H₄³⁺ as two crossed pairs: a lower bound from the local energy, built term by term

An electron moves around these fixed nuclei, with positions (x, y, z) in bohr:
  1: charge 1 at (1.4, 0, 1.68)
  2: charge 1 at (0, 1.4, −1.68)
  3: charge 1 at (0, −1.4, −1.68)
  4: charge 1 at (−1.4, 0, 1.68)
E is the ground-state energy. In atomic units, without the constant repulsion between the nuclei, H = −∇²/2 + V, where V is the sum over the nuclei of −(charge)/(distance from the nucleus). Write Δ for ∇².
A variational calculation with many Gaussians gives E ≈ −1.5543 (computed). The task is to prove a lower bound without a basis set.

Terms that are alike share a coefficient, and are written as sums:
  Σ is over all the nuclei
  Σ_K is over the pairs (1, 4) and (2, 3), 2.8 apart
  Σ_L is over the pairs (1, 2), (1, 3), (2, 4) and (3, 4), 3.9 apart
  Σ_T is over the triples (1, 2, 3), (2, 1, 4), (3, 1, 4) and (4, 2, 3)
Inside a sum, a, b and d are the electron's distances from the first, second and third nucleus. So |∇a| = 1 and Δa = 2/a, and c = ∇a·∇b is the cosine of the angle between the directions to the two nuclei. Also r² = x² + y² + z².

The local energy of φ = exp(−S) is
  W = Hφ/φ = V + ΔS/2 − |∇S|²/2.
For any state ψ, integration by parts gives ⟨ψ|H − W|ψ⟩ = ∫|∇ψ − ψ∇φ/φ|²/2 ≥ 0, so E ≥ inf W (Barta's inequality). Here S must be finite inside the region. It may have cusps, but no kink across a surface, which would add a delta function to W. W is concave in the coefficients of S, so optimizing them is a convex problem with one constraint for each configuration, and only a few constraints are active. Adding a multiple of f to S changes W at the rate Δf/2 − ∇S·∇f. It can raise the best bound by at most its coefficient times the sum of these rates, weighted by the active constraints' Lagrange multipliers. Limits are for ε → 0⁺. Where W diverges, the constraint is that its leading coefficient is not negative, and the rates are those of that coefficient. The rates use the printed coefficients. Multipliers and optimized values are only computed. The multipliers add up to 1, apart from those where W diverges, and negligible ones are left out. “Proved” means that W ≥ the bound was verified for all configurations by interval arithmetic on boxes, with 1/r as a coordinate far away, and with each pole bounded through its coefficient. Proved bounds are rounded down, and the gaps and their percentages come from the bounds and E as printed.

Start with S = α Σ(a), a product of orbitals on all the nuclei. W's poles at the nuclei must not be negative, so α ≥ 1. But far away all the ∇a are parallel, so |∇S|² tends to at least 16, and the best bound is only −8. S needs each cusp only near its own nucleus.

Each new term comes from a scan of simple ones, with additive constants sized from the variational calculation. Every candidate in turn is added, with all the coefficients roughly optimized, and one is picked by how close its bound comes to the computed E, with a penalty for a long formula. The other candidates shown are sampled afterwards, favouring those that gain, but leaving out any that beat it or nearly tie. Pairs of the candidates shown are tried too, though some may be skipped. A pair is kept only if it looks clearly better than those tried that include the term picked and have no tiny coefficient. The search also tries dropping a term that it added earlier. These tries are reported only when they are adopted.

Round 1. About 90 candidates are tried for a term βf, including these:
  f = Σ_T(1/(a + b + d)).
  f = ln(Σ(exp(−0.5a))), for which, with m for the sum, ∇m = Σ((−0.5 exp(−0.5a))∇a), Δm = Σ((0.25 − 1/a) exp(−0.5a)) and Δf = Δm/m − |∇m|²/m².
  f = z²/√(5 + r²), Δf = −7z²/((5 + r²)√(5 + r²)) + 3r²z²/((5 + r²)²√(5 + r²)) + 2/√(5 + r²).
  f = ln(Σ(1/(10 + a)⁴)), for which, with m for the sum, ∇m = Σ((−4/(10 + a)⁵)∇a), Δm = Σ(20/(10 + a)⁶ − 8/(a(10 + a)⁵)) and Δf = Δm/m − |∇m|²/m².
  f = ln(Σ(exp(−1.2a))), for which, with m for the sum, ∇m = Σ((−1.2 exp(−1.2a))∇a), Δm = Σ((1.44 − 2.4/a) exp(−1.2a)) and Δf = Δm/m − |∇m|²/m².
  f = ln(Σ(exp(−2a))), for which, with m for the sum, ∇m = Σ((−2 exp(−2a))∇a), Δm = Σ((4 − 4/a) exp(−2a)) and Δf = Δm/m − |∇m|²/m².
With all the coefficients optimized again:
  f | best β | bound
  Σ_T(1/(a + b + d)) | −29 | −5.68
  ln(Σ(exp(−0.5a))) | −3.5 | −1.60
  z²/√(5 + r²) | no gain (meaning under about 1% of what is left to gain)
  ln(Σ(1/(10 + a)⁴)) | −6.9 | −1.67
  ln(Σ(exp(−1.2a))) | −0.75 | −1.69
  ln(Σ(exp(−2a))) | −0.40 | −1.95
Keep ln(Σ(exp(−0.5a))), so that S = α Σ(a) + β ln(Σ(exp(−0.5a))).
With β = −3.5 and α = −0.076, E ≥ −1.607 is proved, which leaves a gap of 0.053 to the computed E.
At the optimum, the active constraints are:
  (1) (1.86, 0.49, 1.49), 0.70 from nucleus 1: multiplier 0.65
  (2) (0, 0, 0.4), 1.9 from nuclei 1 and 4: multiplier 0.35

Round 2. About 90 candidates are tried for a term γf, including these:
  f = ln(0.5 + r²), Δf = 6/(0.5 + r²) − 4r²/(0.5 + r²)².
  f = Σ(ln(2 + a)), Δf = Σ(2/(a(2 + a)) − 1/(2 + a)²).
  f = Σ_L(ab/(a + b)), Δf = Σ_L(2a/(b(a + b)) + 2b/(a(a + b)) + 2c/(a + b) − 2a(2 + c)/(a + b)² − 2b(2 + c)/(a + b)² + 4ab(1 + c)/(a + b)³).
  f = Σ_K(ab/(a + b)), Δf = Σ_K(2a/(b(a + b)) + 2b/(a(a + b)) + 2c/(a + b) − 2a(2 + c)/(a + b)² − 2b(2 + c)/(a + b)² + 4ab(1 + c)/(a + b)³).
With all the coefficients optimized again:
  f | rates at (1), (2) | weighted sum | best γ | bound
  ln(0.5 + r²) | −0.46, 3.9 | 1.1 | 0.0070 | −1.603
  Σ(ln(2 + a)) | −0.24, 0.33 | −0.041 | −0.37 | −1.591
  Σ_L(ab/(a + b)) | −0.57, 0.24 | −0.29 | −0.14 | −1.586
  Σ_K(ab/(a + b)) | −0.089, 0.26 | 0.033 | no gain
Keep Σ_L(ab/(a + b)), so that S = α Σ(a) + β ln(Σ(exp(−0.5a))) + γ Σ_L(ab/(a + b)).
With γ = −0.14, β = −4.2 and α = −0.077, E ≥ −1.587 is proved, which leaves a gap of 0.033.
At the optimum, the active constraints are:
  (1) (0.85, 1.1, −1.72), 0.90 from nucleus 2: multiplier 0.97
  (2) (1, 0, 1.5), 0.44 from nucleus 1: multiplier 0.03

Round 3. About 80 candidates are tried for a term δf, including these:
  f = Σ_K(ln(2 + ab)), Δf = Σ_K(2a/(b(2 + ab)) + 2b/(a(2 + ab)) + 2c/(2 + ab) − a²/(2 + ab)² − b²/(2 + ab)² − 2abc/(2 + ab)²).
  f = Σ_L((a − b)⁴), Δf = Σ_L(8(a − b)³/a − 8(a − b)³/b + 24(1 − c)(a − b)²).
  f = Σ_L(ln(5 + (a − b)²)), Δf = Σ_L(4(a − b)/(a(5 + (a − b)²)) − 4(a − b)/(b(5 + (a − b)²)) + 4(1 − c)/(5 + (a − b)²) + 8(a − b)²(c − 1)/(5 + (a − b)²)²).
  f = Σ_K((a − b)⁴), Δf = Σ_K(8(a − b)³/a − 8(a − b)³/b + 24(1 − c)(a − b)²).
  f = Σ(ln(2 + a)).
  f = 1/Σ(a), for which, with m for the sum, ∇m = Σ((1)∇a), Δm = Σ(2/a) and Δf = 2|∇m|²/m³ − Δm/m².
One more from the sample is left out, because its weighted sum of rates is unreliable.
With all the coefficients optimized again:
  f | rates at (1), (2) | weighted sum | best δ | bound
  Σ_K(ln(2 + ab)) | −0.19, 1.2 | −0.15 | −0.041 | −1.582
  Σ_L((a − b)⁴) | 75, 85 | 75 | 0.000085 | −1.581
  Σ_L(ln(5 + (a − b)²)) | −0.40, −1.2 | −0.42 | −0.012 | −1.582
  Σ_K((a − b)⁴) | 32, 59 | 33 | 0.00025 | −1.579
  Σ(ln(2 + a)) | −0.096, 0.98 | −0.064 | −0.19 | −1.580
  1/Σ(a) | 0.0064, −0.035 | 0.0052 | 1.3 | −1.582
Keep Σ_K((a − b)⁴), so that S = α Σ(a) + β ln(Σ(exp(−0.5a))) + γ Σ_L(ab/(a + b)) + δ Σ_K((a − b)⁴).
With δ = 0.00025, γ = −0.13, β = −4.18 and α = −0.08, E ≥ −1.581 is proved, which leaves a gap of 0.027.

So far, S = −0.08 Σ(a) − 4.18 ln(Σ(exp(−0.5a))) − 0.13 Σ_L(ab/(a + b)) + 0.00025 Σ_K((a − b)⁴)
gives E ≥ −1.581. The gap is 1.7% of the binding energy, −E.

The search went further. Those steps are left out, as each gained little or was not proved, but they did lead to a better bound. The best one proved is E ≥ −1.578, which leaves a gap of 0.024, and comes from
  S = −0.075 Σ(a) − 4.32 ln(Σ(exp(−0.5a))) − 0.14 Σ_L(ab/(a + b)) + 0.00024 Σ_K((a − b)⁴) − 0.02 Σ(ln(0.5 + a²)).